Covering a molecule with small reduced density matrices: 9 electrons in 9 orbitals of CH₃CH₂···F···SiH₃ with F 2.53 Å from C2 and 1.78 Å from Si

The reacting complex CH₃CH₂···F···SiH₃, with F 2.53 Å from C2 and 1.78 Å from Si, in a straight line. Bond lengths in Å: Si–H10, Si–H11, Si–H12 1.46. We keep 9 electrons in 9 localized ROHF/cc-pVDZ orbitals of the doublet, and freeze the other 34. Filled in the mean field: 1 = σ(F–Si), 2 = σ(Si–H10), 3 = σ(Si–H11), 4 = σ(Si–H12). Half filled: 5 = sp(C2). Empty: 6 = σ*(F–Si), 7 = σ*(Si–H10), 8 = σ*(Si–H11), 9 = σ*(Si–H12).

H = Σ h_pq E_pq + ½ Σ (pq|rs)(E_pq E_rs − δ_qr E_ps), where E_pq = a_p†a_q + b_p†b_q, and a and b annihilate up and down electrons. Our bounds are for this finite model, defined by these rounded integrals, with h_pq = h_qp, (pq|rs) = (qp|rs) = (rs|pq) and all others zero. Repulsion integrals under 15 were replaced by their mean field. All energies are in millihartree.
h11 = −3662, h22 = −2909, h33 = −2909, h44 = −2909, h55 = −1493, h66 = −2573, h77 = −2344, h88 = −2344, h99 = −2344, h12 = −52, h13 = −52, h14 = −52, h15 = −8, h16 = −28, h17 = −4, h18 = −4, h19 = −4, h23 = −71, h24 = −71, h25 = −1, h26 = 65, h27 = −167, h28 = −70, h29 = −70, h34 = −71, h35 = −1, h36 = 65, h37 = −70, h38 = −167, h39 = −70, h45 = −1, h46 = 65, h47 = −70, h48 = −70, h49 = −167, h57 = −2, h58 = −2, h59 = −2, h67 = 24, h68 = 24, h69 = 24, h78 = −47, h79 = −47, h89 = −48
(11|11) = 906, (11|22) = 257, (11|33) = 257, (11|44) = 257, (11|55) = 207, (11|66) = 481, (11|77) = 296, (11|88) = 296, (11|99) = 296, (22|22) = 598, (22|33) = 273, (22|44) = 273, (22|55) = 118, (22|66) = 307, (22|77) = 493, (22|88) = 295, (22|99) = 295, (33|33) = 598, (33|44) = 273, (33|55) = 118, (33|66) = 307, (33|77) = 295, (33|88) = 493, (33|99) = 295, (44|44) = 598, (44|55) = 118, (44|66) = 307, (44|77) = 295, (44|88) = 295, (44|99) = 493, (55|55) = 586, (55|66) = 161, (55|77) = 126, (55|88) = 126, (55|99) = 126, (66|66) = 386, (66|77) = 320, (66|88) = 320, (66|99) = 320, (77|77) = 457, (77|88) = 309, (77|99) = 309, (88|88) = 457, (88|99) = 309, (99|99) = 457
(16|16) = 103, (26|26) = 19, (27|27) = 111, (28|28) = 16, (29|29) = 16, (36|36) = 19, (37|37) = 16, (38|38) = 111, (39|39) = 16, (46|46) = 19, (47|47) = 16, (48|48) = 16, (49|49) = 111, (67|67) = 25, (68|68) = 25, (69|69) = 25, (78|78) = 21, (79|79) = 21, (89|89) = 21
(11|15) = 27, (11|16) = 177, (11|17) = −38, (11|18) = −38, (11|19) = −38, (11|26) = −33, (11|27) = 41, (11|36) = −33, (11|38) = 41, (11|46) = −33, (11|49) = 41, (11|67) = −51, (11|68) = −51, (11|69) = −51, (22|16) = −29, (22|17) = 21, (22|27) = −80, (22|37) = 35, (22|38) = 41, (22|47) = 35, (22|49) = 41, (22|68) = 18, (22|69) = 18, (22|78) = 24, (22|79) = 24, (22|89) = −26, (33|16) = −29, (33|18) = 21, (33|27) = 41, (33|28) = 35, (33|38) = −80, (33|48) = 35, (33|49) = 41, (33|67) = 18, (33|69) = 18, (33|78) = 24, (33|79) = −26, (33|89) = 24, (44|16) = −29, (44|19) = 21, (44|27) = 41, (44|29) = 35, (44|38) = 41, (44|39) = 35, (44|49) = −80, (44|67) = 18, (44|68) = 18, (44|78) = −26, (44|79) = 24, (44|89) = 24, (55|15) = −19, (55|16) = 24, (55|56) = 32, (66|15) = 15, (66|16) = 30, (66|27) = 41, (66|38) = 41, (66|49) = 41, (77|16) = −22, (77|17) = 15, (77|27) = −59, (77|37) = 22, (77|38) = 40, (77|47) = 22, (77|49) = 40, (88|16) = −22, (88|18) = 15, (88|27) = 40, (88|28) = 22, (88|38) = −59, (88|48) = 22, (88|49) = 40, (99|16) = −22, (99|19) = 15, (99|27) = 40, (99|29) = 22, (99|38) = 40, (99|39) = 22, (99|49) = −59
(16|17) = −21, (16|18) = −21, (16|19) = −21, (26|67) = 18, (36|68) = 18, (46|69) = 18

We want to raise a lower bound on the energy E of the lowest doublet by treating small clusters of orbitals exactly. Which clusters should they be, and how much does it matter that they agree where they overlap? The variational 2-RDM (two-electron reduced density matrix) lower bound, or bootstrap, is a semidefinite program. Its unknowns are the one- and two-body moments (expectation values), and it minimizes ⟨H⟩ under conditions that the true state meets. The moments that it finds, the minimizer, need not be those of any state. They can be taken real, and averaged over spin rotations. For an open shell, averaging over rotations makes the program smaller but the bound weaker. We start with the sum rules ⟨N⟩ = 9, ⟨E_pq N⟩ = 9⟨E_pq⟩ and ⟨S²⟩ = ¾, and with ⟨O†O⟩ ≥ 0 for every O that removes two electrons (the P condition), adds two (Q) or moves one (G). At each step we try several further conditions, and keep the cheapest that gains at least nine tenths as much as the best.

For orbital 1, say, α1 = a1†a1, β1 = b1†b1, α1′ = 1 − α1, n1 = E11, m1 = 2 − n1, q1 = n1 − 1, S1 is its spin, and z1, s1 and d1 project on zero, single and double occupation. A configuration lists the number of electrons in each orbital. The upper bound comes from a truncated configuration-interaction (CI) trial state, here CISD (up to two electrons moved from 222210000), at −16126.094. Its main configurations, with their weights rounded down, are 222210000 97.3%, 220210020 0.72%, 222010002 0.72%, 202210200 0.72%, 022212000 0.28%, 022211010 0.02%. We build several such states with the help of full CI, which is affordable here, and pick one with a small error. Full CI also guides the search, by showing how much is left to gain. Numbers are computed in floating point unless they are called proved. Proved bounds are rounded outwards. Unproved energies and gains can be off by 1 in their last digit, as we round them so that they add up. Working uses the printed numbers, an expectation value given without working uses the unrounded moments, and a 0 may be a small number rounded.

Step 1. P, Q and G give −16131.628, which leaves a gap of 5.534. We show a few of the moments, rounded, in units of 10⁻⁴. We mostly pick ones that differ a lot from the trial state's, or that a test below depends on.
moment | meaning | trial state | minimizer
d6 | σ*(F–Si) doubly occupied | 33 | 56
n7n8 | electrons in σ*(Si–H10) times electrons in σ*(Si–H11) | 0 | 157
n7n9 | electrons in σ*(Si–H10) times electrons in σ*(Si–H12) | 0 | 157
S1·S5 | spin correlation of σ(F–Si) and sp(C2) | 0 | −43
S5·S6 | spin correlation of sp(C2) and σ*(F–Si) | 0 | −70
E72² | a pair from σ(Si–H10) to σ*(Si–H10) | −1677 | −1900
E83² | a pair from σ(Si–H11) to σ*(Si–H11) | −1677 | −1900
Against the trial state, the minimizer changes the terms of H that move no electrons by +11.10. Among the others, it saves most on moving a pair from σ(Si–H10) to σ*(Si–H10) (−2.47), then a pair from σ(Si–H11) to σ*(Si–H11) (−2.47), then a pair from σ(Si–H12) to σ*(Si–H12) (−2.47).

Erdahl's T1 condition is ⟨O†O + OO†⟩ ≥ 0 for any sum O of products of three annihilators. The three-body terms cancel. T2 is like T1, but for products of a creator followed by two annihilators. The negative eigenvalues of the whole T1 matrix, over spin orbitals, add up to −3451 in those units, with most weight on products of the orbitals 156 (5%), 168 (4%), 169 (4%) and 167 (4%). Those of T2 add up to −15412, led by 2†17 (1%), 3†18 (1%), 4†19 (1%) and 7†26 (1%).

To find the numbered tests, we scan thousands of simple inequalities at the minimizer, and pick a few that it breaks, favouring short ones with a large estimated gain.

(1) X = α1′ + β5 + β6 − β1′ − α6 takes integer values, so X(X − 1) ≥ 0.
⟨½X(X − 1)⟩ = ⟨β1′ + α6 − α1′β1′ + α1′β5 − β1′β5 − α1′α6 + β1′α6 + α1′β6 − β1′β6 − β5α6 + β5β6 − α6β6⟩ = 55 + 66 − 52 + 19 − 47 − 51 + 50 + 50 − 51 − 61 + 15 − 56 = −63, which is impossible. The trial state gives 4.3.

(2) The spin of sp(C2) can couple to σ*(F–Si) only while that holds one electron, and S5·S6 is −¾ in a singlet and ¼ in a triplet. So S5·S6 ≥ −¾ s6.
⟨¾ s6 + S5·S6⟩ = ¾(20) + (−70) = −55, which is impossible. The trial state gives 6.7.

We can ask that a few orbitals have a positive reduced density matrix, with only the electron numbers and spins that the other orbitals can complete. Its higher moments are new unknowns, shared with any other condition on those orbitals.
A condition's cost is its number of Lagrange multipliers: one for an equation or inequality, and r(r + 1)/2 for each spin block with r rows, which makes 10044 for P, Q and G. Its least eigenvalue is that of its matrix at the current minimizer, in the moments' units, with a row for each distinct product of operators. Its gain is the rise in the bound when we add it and solve again. A density matrix has a row for each allowed state. Higher moments are chosen to make the least eigenvalue as large as possible, even where kept conditions share them.
We rank the small sets of orbitals by an estimate of their gain, and try the leading ones and a few others. Once we have kept two sets of four orbitals, we rank only sets of three, and try a set of four only if a test points to it or it was a runner-up in the last step.
condition | cost | least eigenvalue | gain
density matrix of {5,6} | 15 | −9.1 | 0.072
density matrix of {1,2,7} | 105 | −3.6 | 0.380
density matrix of {1,4,9} | 105 | −3.6 | 0.380
density matrix of {1,5,6} | 105 | −2.4 | 0.244
density matrix of {2,6,8} | 105 | −1.3 | 0.076
density matrix of {7,8,9} | 105 | −2.0 | 0.518
density matrix of {4,7,8,9} | 945 | −1.4 | 1.234
density matrix of {6,7,8,9} | 945 | −0.74 | 1.305
We keep the density matrix of {6,7,8,9}, and the gap falls to 4.229.

T2′ extends T2 by letting each of its two squares add its own single annihilators, on any of the same orbitals, to O. Braces limit O to some orbitals. Doublet or quartet limits O to that spin. An independent density matrix keeps its higher moments to itself, which matters only if it has two or more orbitals in common with another. Occupation probabilities are only the diagonal of a density matrix: each pattern of up and down electrons on the orbitals gets a nonnegative probability. Three-positivity is ⟨O†O⟩ ≥ 0 for every O with terms of degree one and three, with the three-body moments as new unknowns.
How much of that density matrix was needed? Each of these follows from it, and is tried in its place.
condition | cost | least eigenvalue | gain | part of its gain
occupation probabilities of {6,7,8,9} | 136 | 0.01 | 0.000 | 0%
T1 on {6,7,8,9} | 220 | 9773 | 0.000 | 0%
quartet T2 on {6,7,8,9} | 300 | −28 | 1.087 | 83%
density matrices of {6,7,8}, {6,7,9}, {6,8,9} and {7,8,9} | 420 | −2.0 | 1.096 | 84%
independent density matrices of {6,7,8}, {6,7,9}, {6,8,9} and {7,8,9} | 420 | – | 1.092 | 84%
T2′ on {6,7,8,9} | 2928 | −36 | 1.170 | 90%
T1 on {6,7,8,9} plus T2′ on {6,7,8,9} | 3148 | – | 1.170 | 90%
three-positivity on {6,7,8,9} | 5732 | −20 | 1.180 | 90%

Step 2.
moment | meaning | trial state | minimizer
z1 | σ(F–Si) empty | 36 | 49
q5n9 | excess electrons in sp(C2) times electrons in σ*(Si–H12) | 0 | 30
S1·S5 | spin correlation of σ(F–Si) and sp(C2) | 0 | −51
S5·S6 | spin correlation of sp(C2) and σ*(F–Si) | 0 | −60
E72² | a pair from σ(Si–H10) to σ*(Si–H10) | −1677 | −1827

(3) X = β1′ + α5 − α1′ takes integer values, so X(X − 1) ≥ 0.
⟨½X(X − 1)⟩ = ⟨α1′ − α1′β1′ − α1′α5 + β1′α5⟩ = 52 − 49 − 48 + 14 = −31, which is impossible. The trial state gives 1.3.

(4) An orbital that is empty or doubly occupied acts as a spin ½ (Anderson's pseudospin), which adding a pair flips. W = ¼[(n5 − 1)(n9 − 1) − (E59² + E95²)] is a product of the pseudospins of sp(C2) and σ*(Si–H12). It is ¼ or −¾ if neither is singly occupied, and otherwise 0. So W ≤ ¼(1 − s5).
⟨¼(1 − s5) − W⟩ = ⟨¼ + ¼ q5 − ¼ s5 − ¼ q5n9 + ½ E95²⟩ = 2500 + ¼(−2) − ¼(9992) − ¼(30) + ½(−1) = −6.5, which is impossible. The trial state gives 0.1.

condition | cost | least eigenvalue | gain if independent | gain
density matrix of {1,5} | 15 | −7.7 | – | 0.053
density matrix of {5,9} | 15 | −7.2 | – | 0.022
density matrix of {1,2,7} | 105 | −3.8 | – | 0.286
density matrix of {1,3,8} | 105 | −3.8 | – | 0.285
density matrix of {1,4,9} | 105 | −3.8 | – | 0.285
density matrix of {2,3,7} | 105 | −3.6 | – | 0.304
density matrix of {1,3,4,8} | 945 | −1.3 | – | 0.615
density matrix of {1,3,8,9} | 945 | −1.4 | 0.595 | 0.617
density matrix of {4,7,8,9} | 945 | −1.3 | 0.698 | 0.730
We keep the density matrix of {4,7,8,9}, and the gap falls to 3.499.

Step 3.
moment | meaning | trial state | minimizer
q5 | excess electrons in sp(C2) | 0 | −4
m1q5 | holes in σ(F–Si) times excess electrons in sp(C2) | 0 | 27
S1·S5 | spin correlation of σ(F–Si) and sp(C2) | 0 | −49
S5·S6 | spin correlation of sp(C2) and σ*(F–Si) | 0 | −58
E61² | a pair from σ(F–Si) to σ*(F–Si) | −1051 | −1197

The negative eigenvalues of T1 add up to −2803, led by 156 (5%), 169 (3%), 168 (3%) and 167 (3%). Those of T2 add up to −12305, led by 2†17 (2%), 3†18 (2%), 6†56 (1%) and 5†16 (1%).

(5) X = α5 + β5 − α1′ takes integer values, so X(X − 1) ≥ 0.
⟨½X(X − 1)⟩ = ⟨α1′ − α1′α5 − α1′β5 + α5β5⟩ = 50 − 49 − 16 + 4 = −11, which is impossible. The trial state gives 0.

condition | cost | least eigenvalue | gain if independent | gain
density matrix of {1,5} | 15 | −7.5 | – | 0.072
density matrix of {1,2,7} | 105 | −3.4 | – | 0.267
density matrix of {1,3,8} | 105 | −3.4 | – | 0.266
density matrix of {1,5,6} | 105 | −2.2 | – | 0.276
density matrix of {2,3,7} | 105 | −3.1 | – | 0.323
density matrix of {2,7,9} | 105 | −0.34 | 0.039 | 0.045
We keep the density matrix of {2,3,7}, and the gap falls to 3.176.

Step 4.
moment | meaning | trial state | minimizer
m1n6 | holes in σ(F–Si) times electrons in σ*(F–Si) | 130 | 177
m1n7 | holes in σ(F–Si) times electrons in σ*(Si–H10) | 5 | 136
S1·S5 | spin correlation of σ(F–Si) and sp(C2) | 0 | −45
S5·S6 | spin correlation of sp(C2) and σ*(F–Si) | 0 | −57
E61² | a pair from σ(F–Si) to σ*(F–Si) | −1051 | −1181
Against the trial state, the minimizer changes the terms of H that move no electrons by +7.34. Among the others, it saves most on moving a pair from σ(F–Si) to σ*(F–Si) (−1.34), then a pair from σ(Si–H10) to σ*(Si–H10) (−1.32), then a pair from σ(Si–H12) to σ*(Si–H12) (−1.26).

(6) X = α6 + α7 − α1′ takes integer values, so X(X − 1) ≥ 0.
⟨½X(X − 1)⟩ = ⟨α1′ − α1′α6 − α1′α7 + α6α7⟩ = 49 − 45 − 34 + 19 = −11, which is impossible. The trial state gives 2.6.

condition | cost | least eigenvalue | gain if independent | gain
density matrix of {1,2,7} | 105 | −3.1 | 0.228 | 0.235
density matrix of {1,5,6} | 105 | −2.1 | – | 0.267
density matrix of {1,6,7} | 105 | −1.3 | 0.145 | 0.147
density matrix of {3,7,8} | 105 | −1.0 | 0.170 | 0.188
We keep the density matrix of {1,5,6}, and the gap falls to 2.909.

Step 5.
moment | meaning | trial state | minimizer
m1m2 | holes in σ(F–Si) times holes in σ(Si–H10) | 0 | 128
m1n7 | holes in σ(F–Si) times electrons in σ*(Si–H10) | 5 | 134
m2n8 | holes in σ(Si–H10) times electrons in σ*(Si–H11) | 4 | 76
m3n8 | holes in σ(Si–H11) times electrons in σ*(Si–H11) | 292 | 335
E72² | a pair from σ(Si–H10) to σ*(Si–H10) | −1677 | −1796

The negative eigenvalues of T1 add up to −1988, led by 167 (5%), 238 (5%), 469 (3%) and 179 (3%). Those of T2 add up to −8553, led by 2†17 (2%), 7†38 (2%), 2†16 (1%) and 3†18 (1%).

(7) This tests a diagonal element of T1 on σ(Si–H10), σ(Si–H11) and σ*(Si–H11), with u = a2a3b8, writing (u,v) for ⟨u†v + vu†⟩.
(u,u) = ⟨α2α3β8 + α2′α3′β8′⟩ = ⟨β8 + α2′α3′ − α2′β8 − α3′β8⟩ = 86 + 7 − 19 − 84 = −10, which is impossible. The trial state gives 2.5.

condition | cost | least eigenvalue | gain if independent | gain
density matrix of {1,2,7} | 105 | −2.9 | 0.198 | 0.202
density matrix of {2,3,8} | 105 | −0.78 | 0.149 | 0.154
density matrix of {2,4,9} | 105 | −0.83 | 0.072 | 0.082
density matrix of {3,7,8} | 105 | −1.1 | 0.206 | 0.220
We keep the density matrix of {3,7,8}, and the gap falls to 2.689.

These five additions cost 2205. Leaving out each addition in turn would lose 0.838, 0.844, 0.059, 0.299 and 0.220. For comparison, P, Q and G would leave 1.568 with all of T1 at a cost of 32490, or 0.822 with all of T2′ at a cost of 332028.

For the member of the multiplet with Sz = S, which S₊ annihilates, instead of the average over rotations, P, Q and G alone would cost 29151 and leave an energy gap of 5.202.

For the conditions that we kept, the Lagrange multipliers write H as a constant plus terms with nonnegative expectation values (a sum-of-squares certificate, too long to print). Rounding them and the trial state, checking in exact arithmetic and rounding the result outwards proves −16128.784 ≤ E ≤ −16126.094.
Evaluating the certificate in the trial state shows where the remaining gap is, rounded so as to add up: 0.357 in P, 0.610 in Q, 1.148 in G, 0.085 in the density matrix of {6,7,8,9}, 0.218 in the density matrix of {4,7,8,9}, 0.108 in the density matrix of {2,3,7}, 0.032 in the density matrix of {1,5,6} and 0.131 in the density matrix of {3,7,8}. Full CI gives −16126.882, so 0.788 of the gap is the trial state's own error.